³⁶Ar in the d3/2–f7/2 shell model with a surface delta force

³⁶Ar is modelled as two protons and two neutrons outside an inert ³²S core, in the finite basis of the orbits 0d3/2 and 0f7/2 at ε = 0 and 2.9 MeV. They interact only through the surface delta force −4πA δ(Ω₁₂), with all radial integrals set to 1 and A = 0.5 MeV for pairs of isospin 0 and 0.4 MeV for isospin 1. Bound the ground-state energy E, the lowest of 448 levels.

After allowing for any numerical error, bounds are rounded outwards (lower ones down, upper ones up). Gaps come from the printed numbers.

Diagonal elements of the interaction V, in MeV:
d3/2–d3/2, J = 0…3: −0.80, −0.60, −0.16, −0.60
d3/2–f7/2, J = 2…5: −1.71, −0.57, −0.38, −0.73 (T = 0) and 0, −0.15, 0, −0.48 (T = 1)
f7/2–f7/2, J = 0…7: −1.60, −1.05, −0.38, −0.49, −0.19, −0.47, −0.09, −0.82
Between J = 0 pairs in d3/2, f7/2, V ≈ [−0.80, −1.13; −1.13, −1.60].

Average over all determinants of protons (d3/2)², neutrons (d3/2)². Pair counts times means of the unrounded V, isospin 0 then 1, are 2.5·(−0.600) + 3.5·(−0.267) for d3/2–d3/2. With Σε = 0, this centroid gives E ≤ −2.43.

H is the sum over 6 pairs of V + (ε₁ + ε₂)/3, whose lowest eigenvalues, with their (J, T), are at least −1.499 (0⁺, 1), −0.872 (1⁺, 0), −0.748 (2⁻, 0) and −0.627 (3⁺, 0). So E ≥ 6·(−1.499) ≥ −9.00. By Yang's bound one pair state holds at most 4·22/(2·24) = 11/6 pairs, so filling the multiplets gives E ≥ (11/2)·(−1.499) + (1/2)·(−0.872) ≥ −8.69.

Minimizing ⟨H⟩ over two-body density matrices that obey necessary conditions gives a lower bound. Coupled to good angular momentum, the matrix has 24 entries. D, Q and G require ⟨O†O⟩ ≥ 0 for O = aa, a†a† and a†a, and T1 and T2 require ⟨O†O + OO†⟩ ≥ 0 for a†a†a† and a†a†a, in blocks labelled by the rank, parity and isospin of O. Where a row's optimum clearly violates a block not yet imposed, one is named.
conditions | blocks, largest size | E ≥ | gap | violated eigenvalue | time
D | 16, 2 | −8.993 | 188% | G(1⁺, 0): −0.72 | 10 ms
DQ | 32, 2 | −8.993 | 188% | G(1⁺, 0): −0.72 | 30 ms
DG | 40, 2 | −4.948 | 11% | T2(3/2⁺, 1/2): −0.016 | 30 ms
DQG | 56, 2 | −4.948 | 11% | T2(3/2⁺, 1/2): −0.016 | 50 ms
+T1 | 89, 7 | −4.948 | 11% | T2(3/2⁺, 1/2): −0.016 | 90 ms
+T2 | 128, 20 | −4.767 | 2.7% | – | 0.3 s
From above, Hartree–Fock (0.1 s) gives −3.239 and diagonalization in the better parity sector (228 states, 30 ms) gives −4.705. So −4.767 ≤ E ≤ −4.705 MeV, with the lower bound from the +T2 row, whose own certificate isn't printed. Gaps to that upper bound are shares of 2.275 MeV, the trial state's gain below the centroid.

In the trial state, the DQG certificate's squares make up its gap of 0.243 MeV (D 54%, G 46%). Of its 24 G blocks, these matter most. Listed, from unrounded values, are the lowest eigenvalue at the DQ optimum, the MeV lost if the block is dropped, its squares' value in the trial state, and the main transitions in its leading square.
block | eigenvalue | loss | value | transitions
(1⁺, 0) | −0.72 | 0.57 | 0.004 | 84% f7/2→f7/2, 16% d3/2→d3/2
(0⁺, 1) | 0.14 | 0.37 | 0.002 | 60% f7/2→f7/2, 40% d3/2→d3/2
(3⁺, 0) | −0.72 | 0.20 | 0.04 | 87% f7/2→f7/2, 13% d3/2→d3/2
(5⁻, 0) | −0.28 | 0.061 | 0.03 | 91% f7/2→d3/2, 9% d3/2→f7/2
(3⁻, 0) | −0.28 | 0.048 | 0.03 | 95% f7/2→d3/2, 5% d3/2→f7/2
(4⁻, 0) | −0.28 | 0.011 | 0.01 | 96% f7/2→d3/2, 4% d3/2→f7/2

The orbits' occupations (uncertified), and the number of pairs in the fullest J = 0 isotriplet, with I the total spin:
optimum | d3/2 | f7/2 | pairs | ⟨I²⟩
DQ | 2.90 | 1.10 | 6.00 | −56.5
DQG | 3.55 | 0.45 | 2.34 | 0.0
+T1 | 3.55 | 0.45 | 2.34 | 0.0
+T2 | 3.64 | 0.36 | 2.35 | 0.2
Hartree–Fock | 4.00 | 0 | 1.50 | 6.0
diagonalization | 3.67 | 0.33 | 2.35 | 0

With ⟨H⟩ ≤ −4.7 added, the last rung proves that the lowest state has, on average, 3.43 to 3.81 nucleons in d3/2 and 0.19 to 0.57 in f7/2. So d3/2 holds at least 0.19 fewer than the 4 of simple filling.